Four protons and seven neutrons in the 0f7/2 shell with a Gaussian force: bounds on the lowest I = 11/2, T = 3/2 level

Four protons and seven neutrons occupy one j = 7/2 orbit, a finite basis of 16 states, as in the simplest model of ⁵¹Cr on a ⁴⁰Ca core. In MeV,
H = −2 n₀ − 0.77 n₁ − 0.49 n₂ − 0.83 n₃ − 0.1 n₄ − 0.97 n₅ + 0.08 n₆ − 2.57 n₇,
where n_J counts the pairs of angular momentum J = 0, …, 7 (isospin 1 for even J, 0 for odd). The pair energies come, scaled and rounded, from an attraction ∝ exp(−r²/μ²) in even partial waves, and a repulsion half as strong in odd ones, with μ = 1 in units of the oscillator length. Bound E, the lowest of the six levels with total spin I = 11/2 and isospin T = 3/2.

Bounds are rounded outwards (lower ones down, upper ones up), and the certificate's collected terms down. Gaps and percentages come from the printed numbers.

⟨H⟩ depends only on the mean n_J ≥ 0, so minimizing it under any conditions that every state obeys bounds E from below. There are 11·10/2 = 55 pairs, so E ≥ 55·(−2.57) = −141.35. Written as a sum over pairs, T² fixes Y = n₀ + n₂ + n₄ + n₆ at T(T + 1)/2 + 3·11·9/8 = 39. Likewise I² fixes X = 2 n₁ + 6 n₂ + 12 n₃ + 20 n₄ + 30 n₅ + 42 n₆ + 56 n₇ at I(I + 1) + 11·9·j(j + 1) = 143/4 + 6237/4 = 1595. These sum rules give −84.51, at n₀ = 313/14, n₆ = 233/14 and n₇ = 16.

The square of the rank-k multipole operator (k = 2, …, 7) can't be negative. Recoupled into pairs, it is G_k = 11 + 2 Σ R_k(J) n_J ≥ 0, with R_k(J) = −8(−1)^J{7/2 7/2 J; 7/2 7/2 k} (a 6j symbol). The isovector one (k ≥ 1) is G′_k = 33 + 2 (Σ_(J even) − 3 Σ_(J odd)) R_k(J) n_J ≥ 0. The five holes form pairs too. In a channel of w = 2J + 1 (singlet) or 3(2J + 1) (triplet) states, reordering the operators counts h_J = n_J + w(1 − 2·11/16) ≥ 0 of them, so n₀ ≥ 9/8, n₁ ≥ 9/8, n₂ ≥ 45/8, n₃ ≥ 21/8, n₄ ≥ 81/8, n₅ ≥ 33/8, n₆ ≥ 117/8 and n₇ ≥ 45/8. The SO(5) quasi-spin Casimir gives n₀ = [(11 − v)(11 − v)/4 + t(t + 1) − 15/4]/8 at seniority v and reduced isospin t. State counting allows (v, t) = (3, 3/2), (3, 1/2) and (5, 3/2), with n₀ = 2, 13/8 and 9/8, so n₀ ≤ 2.

Of these 22 inequalities the minimum violates 13. Each step imposes the violated one that raises the bound most. Only the closest runners-up are named, and bounds come from the unrounded minima.
1. G₇ = 11 − (12870 n₀ − 10010 n₁ + 6006 n₂ − 2730 n₃ + 910 n₄ − 210 n₅ + 30 n₆ − 2 n₇)/6435 is −33.8 there. Imposing G₇ ≥ 0 gives E ≥ −50.57, at n₀ ≈ 3.21, n₁ ≈ 0.310, n₄ ≈ 35.79 and n₇ ≈ 15.69. In its place, n₀ ≤ 2 would give −55.70, G′₁ (which was −75) would give −59.95 and G′₃ (which was −49) would give −65.95.
2. G′₂ = 33 + (210 n₀ − 510 n₁ + 98 n₂ − 30 n₃ − 70 n₄ + 330 n₅ − 70 n₆ − 294 n₇)/105 is −29.9 there. Imposing G′₂ ≥ 0 gives E ≥ −42.87, at n₀ ≈ 3.42, n₄ ≈ 30.46, n₅ ≈ 4.83, n₆ ≈ 5.13 and n₇ ≈ 11.17. In its place, n₅ ≥ 33/8 would give −44.00, G₅ (which was −27) would give −45.89 and n₃ ≥ 21/8 would give −47.00.
3. G₅ = 11 − (6006 n₀ + 286 n₁ − 3146 n₂ + 78 n₃ + 2678 n₄ − 2178 n₅ + 742 n₆ − 98 n₇)/3003 is −20.4 there. Imposing G₅ ≥ 0 gives E ≥ −40.39, at n₁ ≈ 0.0417, n₂ ≈ 8.32, n₄ ≈ 24.07, n₅ ≈ 4.13, n₆ ≈ 6.60 and n₇ ≈ 11.82. In its place, n₂ ≥ 45/8 would give −41.20.
4. Imposing n₃ ≥ 21/8 gives E ≥ −39.23, at n₀ ≈ 0.935, n₂ ≈ 8.10, n₃ = 21/8, n₄ ≈ 19.26, n₅ ≈ 2.65, n₆ ≈ 10.70 and n₇ ≈ 10.73. In its place, G′₁ (which was −47) would give −40.23.
5. Imposing n₅ ≥ 33/8 gives E ≥ −37.18, at n₀ ≈ 1.43, n₂ ≈ 7.30, n₃ = 21/8, n₄ ≈ 17.89, n₅ = 33/8, n₆ ≈ 12.38 and n₇ = 37/4. In its place, G′₁ (which was −28) would give −39.13.
6. G′₁ = 33 − (126 n₀ − 354 n₁ + 102 n₂ − 234 n₃ + 46 n₄ − 18 n₅ − 42 n₆ + 294 n₇)/63 is −18.7 there. Imposing G′₁ ≥ 0 gives E ≥ −36.91, at n₀ ≈ 3.11, n₁ = 131/96, n₂ ≈ 6.83, n₃ = 21/8, n₄ ≈ 12.11, n₅ = 33/8, n₆ ≈ 16.96 and n₇ = 757/96. In its place, n₁ ≥ 9/8 would give −36.96.
7. Imposing n₀ ≤ 2 gives E ≥ −35.74, at n₀ = 2, n₁ = 131/96, n₂ ≈ 9.55, n₃ = 21/8, n₄ ≈ 9.77, n₅ = 33/8, n₆ ≈ 17.69 and n₇ = 757/96.
8. Imposing n₄ ≥ 81/8 gives E ≥ −35.68, at n₀ = 2, n₁ = 131/96, n₂ = 597/64, n₃ = 21/8, n₄ = 81/8, n₅ = 33/8, n₆ ≈ 17.5469 and n₇ = 757/96.
Now all 22 hold, and G₇, G′₂ and G₅ are no longer tight. For a certificate, subtract the conditions with rounded multipliers, collect terms, and give all 55 pairs the lowest coefficient:
H ≥ H − 0.2733 h₃ − 0.7333 h₅ − 0.1936 G′₁ − 1.415 (2 − n₀) − 0.1683 h₄ − 1.667 (Y − 39) − 0.003542 (X − 1595)
≥ 66.8900 − 1.8648 n₀ − 1.8650 n₁ − 1.8649 n₂ − 1.8649 n₃ − 1.8648 n₄ − 1.8649 n₅ − 1.8649 n₆ − 1.8649 n₇
≥ 66.8900 − 55·1.8650 ≥ −35.69. The unrounded certificate, which isn't printed, proves the stronger −35.68.
Leaving out one group at a time, the linear program falls to −37.17 without the hole pairs, to −36.91 without seniority and to −36.10 without the G′_k, and can spare the even-rank G_k or the odd-rank G_k.

Trial states in this sector bound E from above. One of greatest G₂, with n_J ≈ 1.69, 1.57, 7.79, 2.95, 11.83, 4.33, 17.69, 7.15, gives E ≤ −33.19. The best I = 11/2, T = 3/2 vector in 24 determinants (20 ms), with n_J ≈ 1.80, 1.52, 7.64, 2.91, 11.93, 4.45, 17.63, 7.11, gives E ≤ −33.30. The best vector's excess of 2.39 MeV over −35.69 comes from the certificate's terms (multiplier times value in the unrounded state), led by 0.1936·7.53 for G′₁ (61%), 0.1683·1.80 for h₄ (13%), 1.415·0.203 for (2 − n₀) (12%), 0.7333·0.324 for h₅ (10%) and 0.2733·0.288 for h₃ (3%). The other 1% is rounding and smaller terms.

For O of the form a†a†a† (T1) or a†a†a (T2), the three-body terms of O†O + OO† ≥ 0 cancel, which leaves 37 matrix conditions on the n_J, of size ≤ 8. Step 8 violates nine, above all T2 at rank 7/2 and isospin 1/2. That one implies −93 n₀ + 216 n₁ − 47 n₂ + 124 n₃ + 15 n₄ + 23 n₅ + 5 n₆ − 54 n₇ ≥ 0, where step 8 has −95, and this cut alone gives −35.30. With all 37, a minimum (uncertified) has n_J ≈ 2.00, 1.46, 8.32, 2.86, 11.09, 4.13, 17.60, 7.56.
conditions | E ≥ | gap | time
sum rules | −84.51 | 2829% | <1 ms
linear program | −35.68 | 131% | 3 ms
+ T1 | −35.68 | 131% | 30 ms
+ T2 | −34.70 | 77% | 60 ms
Gaps to the upper bound are shares of the 1.81 MeV of binding below −31.49, the mean energy of all T = 3/2 states. So −34.70 ≤ E ≤ −33.30 MeV, with the lower bound from the T2 row, whose own certificate isn't printed.

For 11 nucleons and I = 11/2, each isospin has its own value of Y, and so its own two lower bounds and upper bound:
T | levels | linear program | + T1, T2 | E ≤
1/2 | 10 | −38.71 | −37.97 | −36.81
3/2 | 6 | −35.68 | −34.70 | −33.30
5/2 | 1 | −28.00 | −27.86 | −27.77
This proves that T = 1/2 lies lowest, by at least 2.11 MeV.